Free energy of the face-cubic antiferromagnet on the Lieb lattice

The infinite Lieb lattice has sites A, B and C in each cell (x,y). The bonds are A–B, A–B(−1,0), A–C, A–C(0,−1) and their translates, where a bare letter means cell 0. Each site has a unit vector along one of the axes X, Y, Z or their opposites x, y, z, and cᵢⱼ is the scalar product of two of them. The Boltzmann weight has a factor (1/3)^cᵢⱼ for each bond. Z sums these weights on a box of N sites with free boundaries. Bound p = lim (ln Z)/N, which is −βf per site.

Bounds are rounded outwards (lower ones down, upper ones up). Gaps and percentages come from the printed numbers.

Give the states X, Y, Z, x, y, z independent probabilities (6/67, 6/67, 42/67, 6/67, 6/67, 1/67) on A; (1/8, 1/8, 1/32, 1/8, 1/8, 15/32) on B and C. By Gibbs–Bogoliubov, p is at least any state's entropy plus its mean log weight, here 1.4087 − 0.3570 ln(1/3), so p ≥ 1.8009.

Order the sites by y, then x, then letter, and write the weight as a product of one factor W per site, which depends on that site and on a few earlier ones, its shield. Summing over the last site turns its W into a number R(shield), and so on backwards, so each site multiplies Z by between min R and max R. Moving a positive factor from some sites in one W to their translates in another leaves p unchanged, and can make R more even. Each site is numbered 0, and its shield 1, 2, … is the first k of its list, but always includes those before the semicolon, with which it interacts.
A: B(−1,0), C(0,−1); C(1,−1), C(−1,0), C(2,−1), C(−2,0)
B: A; C(1,−1), C(2,−1), C(3,−1), C(−1,0), C(4,−1)
C: A; C(−1,0), C(−2,0), B, C(1,−1), C(2,−1)
Shield states are listed up to rotations and reflections of all the spins together.

With nothing moved, only the sites that interact with site 0 matter.
A: W = (1/3)^(c₀₁ + c₀₂), so R(XX) = 1/9 + 4 + 9 = 118/9, R(XY) = 2×1/3 + 2 + 2×3 = 26/3, R(Xx) = 6.
B: W = (1/3)^c₀₁, and R = 1/3 + 4 + 3 = 22/3 always.
C: W = (1/3)^c₀₁, and R = 1/3 + 4 + 3 = 22/3 always.
Hence 6 × 22/3 × 22/3 ≤ e^(3p) ≤ 118/9 × 22/3 × 22/3, and 1.925 ≤ p ≤ 2.187.

At k = 2, move factors from 1,2 of A to 0,2 of B.
A: W = (1/3)^(c₀₁ + c₀₂) · (15/22)^c₁₂, so R(XX) = 5/66 + 4×15/22 + 135/22 = 295/33, R(XY) = 2×1/3 + 2 + 2×3 = 26/3, R(Xx) = 6×22/15 = 44/5.
B: W = (1/3)^c₀₁ · (22/15)^c₀₂, so R(XX) = 22/45 + 4 + 45/22 = 6469/990, R(XY) = 1/3 + 22/15 + 2 + 3 + 15/22 = 823/110, R(Xx) = 5/22 + 4 + 22/5 = 949/110.
C: W = (1/3)^c₀₁, and R = 1/3 + 4 + 3 = 22/3 always.
Hence 26/3 × 6469/990 × 22/3 ≤ e^(3p) ≤ 295/33 × 949/110 × 22/3, and 2.009 ≤ p ≤ 2.113.

At k = 3, move factors from 1,2 of A to 0,2 of B; 1,3 of A to 0,3 of B; 2,3 of A to 2,0 of C and 1,2 of B to 0,3 of A.
A: W = (1/3)^(c₀₁ + c₀₂) · (21/31)^c₁₂ · (22/23)^(c₁₃ + c₂₃) · (13/15)^c₀₃, so R(XXX) = 0.0597 + 4×0.6198 + 6.4363 ≈ 8.975, R(XXY) = 8.896, R(XXx) = 8.832, R(XYX) = R(XYY) = 8.689, R(XYZ) = 2×0.333 + 0.867 + 2×3.000 + 1.154 = 8.687, R(XYx) = R(XYy) = 8.696, R(XxX) = R(XxY) = R(Xxx) = 8.887.
B: W = (1/3)^c₀₁ · (31/21)^c₀₂ · (23/22)^c₀₃ · (15/13)^c₁₂, so R(XXX) = 7.452, R(XXY) = 7.530, R(XXx) = 7.610, R(XYX) = 7.372, R(XYY) = 7.525, R(XYZ) = 7.489, R(XYx) = 7.609, R(XYy) = 7.454, R(XxX) = 0.20459 + 4×0.86667 + 3.67122 ≈ 7.342, R(XxY) = 7.502, R(Xxx) = 0.18719 + 4×0.86667 + 4.01255 ≈ 7.666.
C: W = (1/3)^c₀₁ · (23/22)^c₀₂, so R(XXX) = R(XXY) = R(XXx) = 0.348 + 4 + 2.870 = 7.218, R(XxX) = R(XxY) = R(Xxx) = 0.319 + 4 + 3.136 = 7.455, and otherwise R = 7.335.
Hence, rounding outwards, 8.687 × 7.342 × 7.218 ≤ e^(3p) ≤ 8.976 × 7.667 × 7.456, and 2.044 ≤ p ≤ 2.081.

Next, arbitrary moved factors are optimized for each side separately, the lower one by a local search. The upper bound is then the Markov entropy decomposition, which replaces the entropy per site by that of a site given its shield. Gaps are relative to Δ = p − 1.7918, the gain over uniformly random states, which is 0.268 at the midpoint of the best bounds.
k | shield states | p ≥ | p ≤ | gap/Δ | time
1 | 5 | 1.953 | 2.187 | 87% | 0.2 s
2 | 9 | 2.017 | 2.108 | 34% | 0.1 s
3 | 33 | 2.050 | 2.071 | 7.8% | 0.3 s
4 | 144 | 2.053 | 2.068 | 5.6% | 0.6 s
5 | 708 | 2.0582 | 2.0611 | 1.1% | 3 s
6 | 3,744 | 2.0589 | 2.0604 | 0.56% | 5 s

Adding C(2,−1) for A, C(−1,0) for B and C(1,−1) for C at k = 5 divides the gap by 5.2, while adding C(−1,0) for A, C(3,−1) for B and B for C at k = 4 removes 29% of it. The Bethe approximation, 2.0593, is not excluded by the bounds. At k = 4, the upper bound is 2.187 with nothing moved, no better with one-site factors and 2.068 with pairs, as with all factors.

The local distribution that attains the k = 6 upper bound has, uncertified, ⟨cᵢⱼ⟩ = −0.368, against −0.268 in the product state. With the weight (1/3)^(cᵢⱼ) changed to w^(cᵢⱼ), w = 10/33 gives p ≤ 2.1093 and w = 11/30 gives p ≤ 2.0156. As p is convex in ln w, with slope (4/3)⟨cᵢⱼ⟩, chords to p ≥ 2.0589 prove −0.397 ≤ ⟨cᵢⱼ⟩ ≤ −0.340, averaged over bonds. For the entropy s = p − (4/3)⟨cᵢⱼ⟩ ln(1/3) that means 1.477 ≤ s ≤ 1.563, out of ln 6 = 1.792.